Ising model on the bcc lattice: how to share the energy among clusters

The infinite bcc lattice consists of the integer points (x, y, z) with all three coordinates even or all odd, with metric R² = x² + y² + z². Each site has a spin σ = ±1, and H = Σ J σᵢσⱼ − Σ h σᵢ, counting each pair once, with couplings labelled by symmetry class.

class | R² | example | pairs per site
1 | 3 | (0,0,0) to (1,1,1) | 4
2 | 4 | (0,0,0) to (2,0,0) | 3
3 | 8 | (0,0,0) to (2,2,0) | 6
5 | 12 | (0,0,0) to (2,2,2) | 4

Bound the ground-state energy per site, E₀, for (J₁, J₂, J₃, J₅, h) = (4, 1, 1, 1, 37), (−4, 3, 2, 1, 13) and (8, 6, 3, 1, 64).

With spatial averages M = ⟨σ⟩ and C = ⟨σᵢσⱼ⟩, the energy per site is E = 4J₁C₁ + 3J₂C₂ + 6J₃C₃ + 4J₅C₅ − hM. If a cluster's energy ε averages to E over its symmetry images, then E₀ ≥ min ε. Equal shares divide each coefficient by the number of such terms in the cluster. Optimized shares, from a linear program, move weight between terms that are congruent under the lattice's symmetries. Consistent marginals also allow differences of congruent products that are not in H, which average to zero too. Every bound is checked exactly on all states. The clusters need not be nested, and a site's letter also stands for its value.

sites | cluster | terms in M, C₁, C₂, C₃, C₅ | states up to symmetry
9 | a (0,0,0), b (2,0,0), c (0,2,0), d (2,2,0), e (1,1,1), f (0,0,2), g (2,0,2), k (0,2,2), l (2,2,2) | 9, 8, 12, 12, 4 | 44
10 | a (0,0,0), b (2,0,0), c (0,2,0), d (2,2,0), e (−1,1,1), f (3,1,1), g (0,0,2), k (2,0,2), l (0,2,2), m (2,2,2) | 10, 8, 12, 12, 4 | 123
12 | a (0,0,0), b (2,0,0), c (0,2,0), d (2,2,0), e (1,−1,1), f (−1,1,1), g (3,1,1), k (1,3,1), l (0,0,2), m (2,0,2), o (0,2,2), p (2,2,2) | 12, 16, 12, 16, 4 | 354
14 | a (1,1,−1), b (0,0,0), c (2,0,0), d (0,2,0), e (2,2,0), f (1,−1,1), g (−1,1,1), k (3,1,1), l (1,3,1), m (0,0,2), o (2,0,2), p (0,2,2), r (2,2,2), s (1,1,3) | 14, 24, 12, 24, 4 | 554

For (4, 1, 1, 1, 37), take σ = −1 only where z ≡ 0 mod 3 (3-site cell, C11b order). Its moments (M, C₁, C₂, C₃, C₅) are (1/3, −1/3, 5/9, 1/9, −1/3), so E₀ ≤ −50/3. The table gives a lowest state of each cluster under equal shares, and its lower bounds. Gaps, in brackets, are relative to the ordering energy (a uniformly random configuration’s energy minus this one’s), 50/3. An entry “same” repeats the bound to its left.

sites | lowest state | equal | optimized | marginals
9 | ++++−++++ | −286/9 (91%) | −50/3 | same
10 | ++++−−++++ | −126/5 (51%) | −299/16 (12%) | −91/5 (9.2%)
12 | +++−−−+++++− | −58/3 (16%) | −71/4 (6.5%) | −88/5 (5.6%)
14 | +++−−−+++++−−+ | −397/21 (13%) | −122/7 (4.6%) | −120/7 (2.9%)

So E₀ = −50/3. On 9 sites equal shares pick ++++−++++, which, averaged over the cluster's symmetries, gives ⟨e⟩ = −1 but ⟨a⟩ = 1, although these are congruent. On 10 sites optimized shares still allow ++++++−−−− (5/16), +++++−−+−+ (3/8), +++−−++−++ (3/16) and +++−−++−+− (1/8), which give ⟨acgl⟩ = 7/8 but ⟨abcd⟩ = 1/8.

For (−4, 3, 2, 1, 13), take σ = −1 only where 5x − z ≡ 0, 2, 6, 20 mod 24 (12-site cell). Its moments are (1/3, 1/3, 1/3, −1/9, −1/3), so E₀ ≤ −28/3. Gaps, in brackets, are relative to the ordering energy, 28/3.

sites | lowest state | equal | optimized | marginals
9 | +++++++−− | −110/9 (31%) | −28/3 | same
10 | +−+−+−+−+− | −21 (125%) | −337/27 (34%) | −149/12 (33%)
12 | +++−+++−++−− | −43/3 (54%) | −12 (29%) | same
14 | ++++−++−−+−−−− | −12 (29%) | same | same

So E₀ = −28/3. On 10 sites optimized shares still allow ++++++++−− (1/9), +++++++−−+ (2/9), +++++−+−−− (10/27) and +++−+−+−+− (8/27), which give ⟨abcgl⟩ = −8/27 but ⟨abcdg⟩ = 1/27.

For (8, 6, 3, 1, 64), take σ = −1 only where 2x − 5y + z ≡ 0, 1, 3, 4 mod 13 (13-site cell). Its moments are (5/13, −1/13, 7/39, 1/39, 2/13), so E₀ ≤ −296/13. Gaps, in brackets, are relative to the ordering energy, 296/13.

sites | lowest state | equal | optimized | marginals
9 | ++++−++++ | −376/9 (83%) | −24 (5.4%) | same
10 | +++−−++−+− | −194/5 (70%) | −1240/41 (33%) | −198/7 (24%)
12 | +++−−−+++++− | −94/3 (38%) | −138/5 (21%) | −192/7 (20%)
14 | ++−−+++++−++−+ | −220/7 (38%) | −192/7 (20%) | −26 (14%)

So −24 ≤ E₀ ≤ −296/13. On 10 sites optimized shares still allow ++++++−−−− (10/41), +++++−−+−+ (24/41), +++−−++−+− (4/41) and ++−−++−−++ (3/41), which give ⟨acgm⟩ = 13/41 but ⟨abcm⟩ = −15/41.

The linear programs for the two largest clusters took 0.2 s on 12 sites and 0.2 s on 14 sites.